Barta bounds for the 1sσ level of NeH¹⁰⁺ at R = 0.3

An electron in ℝ³ has H = −½Δ − 10/r_A − 1/r_B in atomic units, with A and B fixed 0.3 apart. With ξ = (r_A+r_B)/0.3 and η = (r_B−r_A)/0.3, 1sσ is f(ξ)g(η), where f has no node and g has no node. We enclose its energy E without any integral.

Bounds are rounded outwards (lower ones down, upper ones up). Gaps come from the printed bounds.

The atomic ψ = exp(−10r_A) has Hψ/ψ = −50 − 1/r_B, which has no floor. With both cusps, exp(−10r_A − r_B) has Hψ/ψ = −101/2 − 10cos θ, where AB subtends θ at the electron, so −121/2 ≤ E ≤ −81/2.

For E = −(200/9)p², 2r_Ar_B(H−E) acts on fg as the sum of
X = −(ξ²−1)∂² − 2ξ∂ + p²(ξ²−1) − 3.3ξ and Y = −(1−η²)∂² + 2η∂ + p²(1−η²) − 2.7η.
X's lowest eigenvalue α and Y's lowest β grow with p and cancel at 1sσ, so α + β ≥ 0 at some p proves E ≥ −(200/9)p². By Barta's inequality they lie within the ranges of Xf/f and Yg/g for positive trial functions.

From below, take p = 1.565, t = (ξ−1)/(ξ+1) in [0,1), and f = (ξ+1)^(0.06) e^(−1.565ξ). Then Xf/f has the term (3.13×1.06 − 3.3)ξ ≥ 0.0178, and the rest is −0.248 − 0.004t, which runs from −0.248 at t = 0 to −0.251 at 1. Adding the ξ term's 0.0178, α ≥ −0.24.
Put g = exp(∫v dη) with v = 1.36 + 0.13η. Then Yg/g = 2.449 − 2.7η − 2.449η² − (1−η²)(1.980 + 0.354η + 0.017η²) + 2η(1.36 + 0.13η)
= 0.470 − 0.334η − 0.227η² + 0.354η³ + 0.017η⁴,
whose turning and end values are 0.240 at η = −1, 0.545 at −0.39, 0.246 at 0.79 and 0.280 at 1. So β ≥ 0.24, α + β ≥ 0, and E ≥ −(200/9)(1.565)² ≥ −54.5. Here and below, coefficients are shown rounded, but each step and value uses the exact ones.

From above, take p = 1.546, and f = (ξ+1)^(0.067) e^(−1.546ξ)h(t). Then Xf/f has the term (3.092×1.067 − 3.3)ξ ≤ −0.000836, and the rest is −0.2742 − 0.0045t − [t(1−t)²h″ + (1 − 8.05t + 0.866t²)h′]/h. Put h = exp(∫v dt) with v = 0.001. That makes the rest
−0.2752 + 0.0036t − 0.0009t² − (1×10⁻⁶)t³,
which runs from −0.2752 at t = 0 to −0.2725 at 1. Adding the ξ term's −0.000836, α ≤ −0.273.
Put g = exp(∫v dη) with v = 1.452 + 0.033η. Then Yg/g = 2.3901 − 2.7η − 2.3901η² − (1−η²)(2.1413 + 0.0958η + 0.0011η²) + 2η(1.452 + 0.033η)
= 0.2488 + 0.1082η − 0.1839η² + 0.0958η³ + 0.0011η⁴,
whose turning and end values are −0.1380 at η = −1, 0.2690 at 0.46, 0.2672 at 0.80 and 0.2700 at 1. So β ≤ 0.270, α + β ≤ −0.003, and E ≤ −(200/9)(1.546)² ≤ −53.11.

At p = 1.565, β's floor 0.24 becomes −2.44 without the coefficient 1.36 and −0.02 without the coefficient 0.13. Without (ξ+1)^(0.06), Xf/f would fall like −0.17ξ and give no bound.

Tuning p and the polynomials in the two exponents, of the listed degrees in t and η, gives these bounds on E. It starts from a fit to the finite-difference results below. The slack is how far the floors lie under α and β at the true p.
degrees | lower | upper | gap/(−E) | slack under α, β | time
0, 0 | −185 | −14 | 321% | 0.004, 3 | 4 ms
0, 1 | −60.6 | −52.9 | 14% | 0.004, 0.3 | 30 ms
1, 2 | −54.06 | −53.21 | 1.6% | 5×10⁻⁵, 0.04 | 80 ms
1, 3 | −53.47 | −53.29 | 0.34% | 5×10⁻⁵, 0.008 | 70 ms
2, 4 | −53.349 | −53.316 | 0.062% | <10⁻⁶, 0.001 | 90 ms
3, 6 | −53.32754 | −53.32685 | 0.0013% | <10⁻⁶, 2×10⁻⁵ | 0.1 s
4, 8 | −53.327206 | −53.327158 | 9.0×10⁻⁵% | <10⁻⁶, 1×10⁻⁶ | 0.1 s

Finite differences, uncertified, give E ≈ −53.3272 and α = −β ≈ −0.2675. At degree 2, the best Yg/g touches its floor at −1.00 (weight 0.11) and 0.75 (weight 0.89), the weights being the Lagrange multipliers of the search for the highest floor. As a distribution these have ⟨η⟩ = 0.56 and ⟨η²⟩ = 0.61, against the true 0.66 and 0.55.